Two qubits, and one mode with rotating-wave coupling

With Pauli matrices X, Y, Z and an untruncated oscillator a, in units of a's quantum,
H = 1.5(Z₁ + Z₂) + a†a + [(X₁ − iY₁ + 0.5X₂ − 0.5iY₂)a† + h.c.].
Bound the ground energy E from below, by sums of squares and by constraints on the ground state's moments.

Bounds are rounded outwards (lower ones down, upper ones up). Gaps and percentages come from the printed numbers, unless stated otherwise.

H is real and commutes with Z₁Z₂(−1)^(a†a). A Ritz state with up to 2 quanta gives E ≤ −3.50914935, which is S ≈ 0.509 below the uncoupled level at −3.000. Dropping the square A†A with A = X₁ − iY₁ + 0.5X₂ − 0.5iY₂ + a leaves −2.5 − 0.5Z₁ + Z₂ − X₁X₂ − Y₁Y₂, so E ≥ −5.0000, a gap of 2.9 S.

Any other squares A†A may be dropped too, if what remains acts on the qubits alone. Letting A combine a, a† and qubit operators of the same symmetry gives −4.1533, closing 57% of that gap. Further terms in A, the best pair first, with the runners-up in brackets:
Z₁a and Z₁a†: −3.5136, 99.7% closed (in their place, the pair with Z₁Z₂a would reach about −3.6052 and that with Z₂a −3.8682).

Pruned and rounded, such a certificate is H = R + Σ Qᵢⱼvᵢ†vⱼ, with Q positive semidefinite and given by its lower triangle:
v = (X₁, iY₁, X₂, iY₂, Z₁X₂, iZ₁Y₂, a, a†, Z₁a, Z₁a†),
Q = [0.647; −0.381, 0.647; 0.157, −0.202, 0.31; −0.202, 0.157, −0.3, 0.31; −0.202, 0.157, 0.182, −0.174, 0.31; 0.157, −0.202, −0.174, 0.182, −0.3, 0.31; 0.357, −0.357, 0.275, −0.275, 0.025, −0.025, 0.343; 0.143, 0.143, −0.025, −0.025, −0.025, −0.025, 0, 0.157; −0.357, 0.357, 0.025, −0.025, 0.275, −0.275, −0.155, 0, 0.343; 0.143, 0.143, −0.025, −0.025, −0.025, −0.025, 0, 0.155, 0, 0.157].
Expanding reproduces H's terms with oscillators, here up to adjoints:
X₁a: 0.357 + 0.143 + 0.357 + 0.143 = 1
iY₁a: 0.357 + 0.143 + 0.357 + 0.143 = 1
X₂a: 0.275 − 0.025 + 0.275 − 0.025 = 0.5
iY₂a: 0.275 − 0.025 + 0.275 − 0.025 = 0.5
a†a: 0.343 + 0.157 + 0.343 + 0.157 = 1
Z₁X₂a: 0.025 − 0.025 + 0.025 − 0.025 = 0
iZ₁Y₂a: 0.025 − 0.025 + 0.025 − 0.025 = 0
Z₁a†a: −2·0.155 + 2·0.155 = 0
What remains is R = −2.848 − 0.3(Z₁ − Z₂) − 0.628(X₁X₂ + Y₁Y₂) − 0.696Z₁Z₂, whose lowest eigenvalue gives E ≥ −3.544. This short version closes 98% of the first gap.

Allowing every A that is linear in the oscillator is the same as minimizing ⟨H⟩ over moments of degree 2 with all ⟨A†A⟩ ≥ 0, and gives −3.5105. An eigenstate also has ⟨[H, O]⟩ = 0, which that optimum violates. Of the most violated cases, these four gain most, with shares from unrounded bounds:
[H, iY₂a] = −0.5 − 0.5Z₂ − iX₁Y₂ − Y₁Y₂ + 3X₂a − iY₂a − Z₂a² − Z₂a†a has the mean 0.0075. Imposed alone, it closes under 1% of what is left.
[H, X₂a] = −0.5 − 0.5Z₂ − X₁X₂ + iY₁X₂ − X₂a + 3iY₂a + Z₂a² − Z₂a†a has the mean 0.0075. Imposed alone, it closes under 1% of what is left.
[H, Z₁X₂a] = −0.5Z₁ + X₁X₂ − iY₁X₂ − 0.5Z₁Z₂ − Z₁X₂a + 3iZ₁Y₂a − 2(X₁X₂a² − X₁X₂a†a) − 2i(Y₁X₂a² + Y₁X₂a†a) + Z₁Z₂a² − Z₁Z₂a†a has the mean 0.0075. Imposed alone, it closes under 1% of what is left.
[H, iZ₁Y₂a] = −0.5Z₁ + iX₁Y₂ + Y₁Y₂ − 0.5Z₁Z₂ + 3Z₁X₂a − iZ₁Y₂a − 2i(X₁Y₂a² − X₁Y₂a†a) + 2(Y₁Y₂a² + Y₁Y₂a†a) − Z₁Z₂a² − Z₁Z₂a†a has the mean 0.0075. Imposed alone, it closes under 1% of what is left.
A ground state has ⟨O†[H, O]⟩ ≥ 0 as well, since O cannot lower its energy. One case limits the fourth moment:
O = a²: ⟨2X₁a†²a − 2iY₁a†²a + X₂a†²a − iY₂a†²a + 2a†²a²⟩ ≤ 0.

In the table O runs over the products whose commutator fits the degree, and ⟨Oᵢ†[H, Oⱼ]⟩ is a positive matrix. A row keeps the bound from a subset of its constraints if that came out higher.
constraints | moments | lower bound | gap/S | time
degree 2: squares | 27 | −3.5105 | 0.0027 | 10 ms
and [H, O] | 27 | −3.5091578 | 1.7e-5 | 10 ms
and O†[H, O] | 27 | −3.50914936* | 2.0e-8 | 20 ms
degree 4: squares alone | 65 | −3.5105 | 0.0027 | 30 ms
and O†[H, O] for O = a² | 65 | −3.5102 | 0.0021 | 20 ms
and [H, O] | 65 | −3.5091529 | 7.0e-6 | 20 ms
and O†[H, O] | 65 | −3.50914936* | 2.0e-8 | 70 ms
*Proved, but the solver was too inaccurate to tell whether these constraints give more.
Squares of degree 4 alone gain nothing, as their quartic terms cannot cancel. The solver's residuals are bounded with the ground state's ‖aᵏψ‖ ≤ 3ᵏ, which follows from taking those powers for O. Maximizing ⟨H⟩ under the last row's constraints gives E ≤ −3.31 with no trial state.

With ⟨H⟩ held below the Ritz bound, the sixth row encloses these moments of the equal mixture of ground states:
moment | first row's optimum (uncertified) | proved
⟨Z₁⟩ | −0.406 | [−0.392, −0.390]
⟨Z₂⟩ | −0.753 | [−0.733, −0.730]
⟨X₁a⟩ | −0.598 | [−0.626, −0.623]
⟨iY₁a⟩ | −0.598 | [−0.626, −0.623]
⟨X₂a⟩ | −0.408 | [−0.443, −0.439]
⟨iY₂a⟩ | −0.408 | [−0.443, −0.439]
⟨a²⟩ | within 1e-4 of 0 | [−0.002, 0.002]
⟨a†a⟩ | 1.438 | [1.54, 1.57]